21 + 2 + 3 unequal charges on the sphere S² with the Yukawa repulsion exp(−2r)/r

26 classical particles lie on the unit sphere in ℝ³: 21 of kind A with charge q = 1, 2 of kind B with charge q = 2 and 3 of kind C with charge q = 4. A pair at chord distance r has the energy qq′ times exp(−2r)/r. Enclose the lowest total energy E₀.

Bounds are rounded outwards (lower ones down, upper ones up). Unless stated otherwise, gaps come from the printed bounds.

Write exp(−2r)/r as f(t), with t = x·y = 1 − r²/2. The zonal polynomials of S² are P₁ = t, P₂ = (3t² − 1)/2, P₃ = (5t³ − 3t)/2, P₄ = (35t⁴ − 30t² + 3)/8, … By the addition theorem, Σ_ij z_i z_j P_k(t_ij) ≥ 0 for any weights z.

First take z = q. Then any h = Σ c_k P_k ≤ f with c₁, c₂, … ≥ 0 gives E₀ ≥ [1369c₀ − 77h(1)]/2, as Σq = 37 and Σq² = 77. That is the Delsarte–Yudin problem for M = 1369/77 ≈ 17.779 equal particles. If their low multipoles vanished, a particle's partners would have Σ t^j = M⟨t^j⟩ − 1, with the uniform average ⟨t^j⟩, that is −1, 4.9264, −1, 2.5558, −1, 1.5399, … The best h of degree m touches f at the nodes t of their Gauss or Radau rule, with weights w, and proves 38.5 Σ w f. The table uses the unrounded t and w.
m | t (w) | f(t) | lower bound
1 | −0.060 (16.78) | 0.03737 | 24.1
2 | −1 (4.14), 0.249 (12.64) | 0.009158, 0.07031 | 35.6
3 | −0.611 (8.19), 0.466 (8.59) | 0.01537, 0.1225 | 45.3
4 | −1 (1.77), −0.360 (8.27), 0.556 (6.74) | 0.009158, 0.02241, 0.1612 | 49.57
5 | −0.810 (4.19), −0.139 (7.04), 0.607 (5.55) | 0.01170, 0.03238, 0.1915 | 51.59
6 | −1 (0.71), −0.706 (4.35), −0.076 (6.43), 0.617 (5.29) | 0.009158, 0.01346, 0.03628, 0.1983 | 51.89

A single h touches f at the same t for all pairs, whatever their charges. Instead give pairs of the kinds a and b their own h_ab = c_ab + Σ G_k[a, b] P_k ≤ f. If the matrices G_k are positive semidefinite, each multipole term T_k = ½ Σ_ij q_i q_j G_k[a_i, a_j] P_k(t_ij) is nonnegative, and E is a constant plus Σ_pairs qq′(f − h_ab) + Σ T_k. A certificate of degree 3, checked in interval arithmetic, is
h_AA = 0.094 + 0.197 P₁ + 0.155 P₂ + 0.093 P₃
h_AB = 0.093 + 0.182 P₁ + 0.138 P₂ + 0.073 P₃
h_AC = 0.089 + 0.16 P₁ + 0.112 P₂ + 0.05 P₃
h_BB = 0.0907 + 0.169 P₁ + 0.124 P₂ + 0.059 P₃
h_BC = 0.0858 + 0.148 P₁ + 0.1 P₂ + 0.04 P₃
h_CC = 0.0801 + 0.13 P₁ + 0.081 P₂ + 0.028 P₃
The G_k pass an exact positivity test, with determinants 2.0×10⁻⁹, 0, 1.2×10⁻⁷. The constant is qq′c_ab for each pair, less ½q² Σ_k G_k[a, a] for each particle:
E₀ ≥ 210 × 0.094 + 84 × 0.093 + 252 × 0.089 + 4 × 0.0907 + 48 × 0.0858 + 48 × 0.0801 − 10.5 × 0.445 − 4 × 0.352 − 24 × 0.239 = 46.4895.

Semidefinite programs give the best certificates. The middle columns are the dual optimum's nearest shell with at least 0.05 partners, as t (partners), and are uncertified.
degree | A around A | A around B | A around C | B around B | B around C | C around C | lower bound | seconds
1 | −0.003 (20) | −0.031 (21) | −0.084 (21) | −0.059 (1) | −0.113 (2) | −0.168 (2) | 24.3 | 0.07
2 | 0.325 (15.48) | 0.287 (16.85) | 0.214 (14.43) | −1 (0.98) | 0.17 (1.58) | 0.088 (1.97) | 36.1 | 0.1
3 | 0.559 (10.57) | 0.512 (9.67) | 0.417 (10.32) | 0.461 (1) | 0.362 (1.12) | 0.254 (1.3) | 46.6 | 0.2
6 | 0.768 (5.01) | 0.695 (5.05) | 0.552 (7.7) | 0.615 (0.46) | 0.459 (1.02) | 0.276 (0.6) | 56.37 | 0.3
9 | 0.789 (3.57) | 0.716 (6.34) | 0.615 (7.38) | 0.621 (0.23) | −0.014 (1.78) | −0.139 (0.72) | 57.517 | 0.5
15 | 0.79 (3.55) | 0.716 (6.17) | 0.616 (7.34) | 0.624 (0.38) | −0.023 (1.69) | −0.131 (0.74) | 57.534 | 0.9
24 | 0.79 (3.55) | 0.716 (6.19) | 0.616 (7.34) | 0.624 (0.37) | −0.027 (1.72) | −0.13 (0.79) | 57.534 | 1.7

The best of 800 numerical descents (point group C1) has its nearest pairs in these ranges (up to four in a row).
pairs | t (partners) | energy of all such pairs
A around A | 0.83 to 0.76 (3.33), 0.7 to 0.68 (0.29), 0.59 to 0.55 (0.19), 0.46 to −0.99 (16.19) | 23.6070
A around B | 0.74 to 0.67 (6), 0.3 to 0.29 (1.5), 0.21 to 0.11 (3.5), −0.27 to −0.5 (6) | 8.9325
A around C | 0.65 to 0.56 (7), 0.29 (0.33), 0.18 to −0.002 (4.33), −0.23 (0.33) | 21.0877
B around B | 0.13 (1) | 0.2173
B around C | 0.53 (0.33), 0.04 to −0.02 (0.67), −0.09 (0.33), −0.92 to −0.95 (0.67) | 2.3125
C around C | −0.12 to −0.17 (2) | 1.5242
So 57.534 ≤ E₀ ≤ 57.682. Relative to the upper bound, the gap is 10% with a single h of degree 6, and with matrices 58% at degree 1, 37% at 2, 19% at 3, 2.3% at 6, 0.29% at 9, 0.26% at 15 and 0.26% at 24.

From unrounded values, the last gap comes from f − h on AA pairs (36%), T₉ (7%), T₈ (7%), T₁ (6%) and other terms, each no larger (44% in all). In the degree-24 certificate, the top eigenvectors of G₁, G₂, …, times the charges, weight a C 2.91, 2.48, 1.93, 1.29, 0.6, −0.12, −0.84, −1.57 times as much as an A, against the charge ratio 4.